A sum of squares for two coupled anharmonic coordinates

A particle in two dimensions has H = −∇² + V with V = 4x²y² + y⁴/2 + x²/4 + y²/4 (ħ²/2m = 1). E₀ is its lowest energy. Enclose E₀ between a sum of squares and a Gaussian.

Bounds are rounded outwards (lower ones down, upper ones up). Gaps and percentages come from the rounded numbers as printed.

For any real vector field W, H = ΣAᵢ†Aᵢ + U with Aᵢ = ∂ᵢ + Wᵢ and U = V + div W − |W|². So E₀ ≥ min U.

W = (x/2, y/2) has div W = 1 and |W|² = x²/4 + y²/4, so
  U = 4x²y² + y⁴/2 + 1
and E₀ ≥ 1.

W = (x/2, y) has div W = 3/2 and |W|² = x²/4 + y², so
  U = 4x²y² + y⁴/2 − 3y²/4 + 3/2
    = (1/2)(y² − 3/4)² + 4x²y² + 39/32
and E₀ ≥ 39/32 > 1.21.

Upper bound. Let ψ² be Gaussian with variances (α, β) and mean 0, so that its kinetic energy is 1/(4α) + 1/(4β). Here ⟨V⟩ = 4αβ + 3β²/2 + α/4 + β/4. With α = 1/2 and β = 1/4, E₀ ≤ (1/2 + 1) + (1/2 + 3/32 + 1/8 + 1/16) = 73/32 < 2.29.

So 1.21 ≤ E₀ ≤ 2.29, a gap of 50% of the zero-point energy. Numerically (uncertified) E₀ ≈ 2.180. On the same scale the lower bounds 1.00 and 1.21 miss it by 54% and 44%, and the upper by 5.0%.